The magnetization curve of a spin-½ Heisenberg strip with three sites and three squares per cell

Each cell n ∈ ℤ has spins aₙ, bₙ and cₙ of length ½ (ħ = 1), and

H = H₀ − h Sᶻ_total, with H₀ = Σₙ [aₙ·bₙ + aₙ·aₙ₊₁ + bₙ·bₙ₊₁ + bₙ·cₙ + cₙ·aₙ₊₁].

Bound M, the ground state's Sᶻ per cell, for h ≥ 0.

Bounds on energies, M and h are rounded outwards (lower ones down, upper ones up). Widths come from the printed bounds.

Let e(h) be the ground-state energy per cell. At h = 2.4, the translates of

K = 0.5 a₁·b₁ + 0.5 a₂·b₂ + a₁·a₂ + b₁·b₂ + b₁·c₁ + c₁·a₂ − 0.75 aᶻ₁ − 1.65 aᶻ₂ − 1.5 bᶻ₁ − 0.9 bᶻ₂ − 2.4 cᶻ₁

add up to H. The lowest sectors of K begin at −1.745 for total Sᶻ = −½ (10 states), −3.003 for ½ (10), −3.026 for 3/2 (5) and −2.35 for 5/2 (1). So e(2.4) ≥ −3.026.

Below, L ≤ e comes in the same way from clusters of up to eleven spins, with optimized weights. These are separate certificates, which are not printed, and L(2.4) = −2.869 improves on the bound from K. A matrix-product state with ⟨H₀⟩ ≤ ε and magnetization m (both rounded safely) gives e ≤ U = ε − hm, rounded up. Reversing all spins shows that M ≥ 0 for h > 0. A ground state at h is a trial state at h′, so (h′ − h)M ≤ U(h) − L(h′), and the best h′ on each side gives the last column. A cluster certificate proves M = 1.5 for h > 3.687.

h | ε | m | U | L | proved M
0 | −1.7928 | 0 | −1.7928 | −1.853 | within ±0.18
0.3 | −1.7825 | 0.0621 | −1.8011 | −1.863 | 0 to 0.28
0.6 | −1.7327 | 0.1703 | −1.8348 | −1.9 | 0 to 0.42
0.9 | −1.6285 | 0.3087 | −1.9063 | −1.964 | 0.07 to 0.54
1.2 | −1.4808 | 0.4496 | −2.0203 | −2.086 | 0.20 to 0.66
1.5 | −1.3268 | 0.5637 | −2.1723 | −2.227 | 0.34 to 0.77
1.8 | −1.1388 | 0.6778 | −2.3588 | −2.413 | 0.45 to 0.86
2.1 | −0.931 | 0.7844 | −2.5782 | −2.631 | 0.58 to 0.97
2.4 | −0.696 | 0.8889 | −2.8293 | −2.869 | 0.69 to 1.05
2.7 | −0.4288 | 0.9937 | −3.1117 | −3.155 | 0.80 to 1.15
3 | −0.1256 | 1.1 | −3.4256 | −3.454 | 0.92 to 1.25
3.3 | 0.2321 | 1.2135 | −3.7724 | −3.799 | 1.06 to 1.34
3.6 | 0.7716 | 1.3691 | −4.1571 | −4.172 | 1.19 to 1.48
3.9 | 1.25 | 1.5 | −4.6 | −4.6 | 1.5

The trial magnetization rises at every step of this grid until it saturates.

At h = 1.8, the rows 1.2 and 2.4 give (−2.086 + 2.3588)/0.6 ≤ M ≤ (−2.3588 + 2.869)/0.6. That interval depends on the cluster (a run of sites in the order a₁, b₁, c₁, a₂, …) as follows. The row a₁…b₂ beats the −3.026 of K on the same cluster, because K has simple weights in place of the optimal ones.

best of up to three clusters of each length, by the sum of both L | L(1.2) | L(2.4) | M(1.8) | width, as a part of saturation | time
a₁…b₂ | −2.457 | −3.021 | 0 to 1.11 | 74% | 0.06 s
a₁…c₂ | −2.405 | −3.003 | 0 to 1.08 | 72% | 0.1 s
a₁…a₃ | −2.224 | −2.973 | 0.22 to 1.03 | 54% | 0.2 s
a₁…b₃ | −2.141 | −2.926 | 0.36 to 0.95 | 39% | 0.3 s
a₁…c₃ | −2.129 | −2.922 | 0.38 to 0.94 | 37% | 0.7 s
a₁…a₄ | −2.098 | −2.895 | 0.43 to 0.90 | 31% | 1 s
first table (up to 11 spins) | −2.086 | −2.869 | 0.45 to 0.86 | 27% | 2 s

The rounded table can't prove an exactly flat plateau, but it limits how wide one can be. A state of magnetization M has ⟨H₀⟩ ≥ L + hM for every row of the first table. To be a ground state it must lie at or below every trial energy, which is possible only between the fields listed here for chosen values of M.

M | ⟨H₀⟩ ≥ | lowest h | highest h
0 | −1.853 | 0 | (−1.7327 + 1.853)/0.1703 ≤ 0.71
1/2 | −1.477 | (−1.477 + 1.6285)/(0.5 − 0.3087) ≥ 0.79 | (−1.1388 + 1.477)/(0.6778 − 0.5) ≤ 1.91
1 | −0.454 | (−0.454 + 0.931)/(1 − 0.7844) ≥ 2.21 | (0.2321 + 0.454)/(1.2135 − 1) ≤ 3.22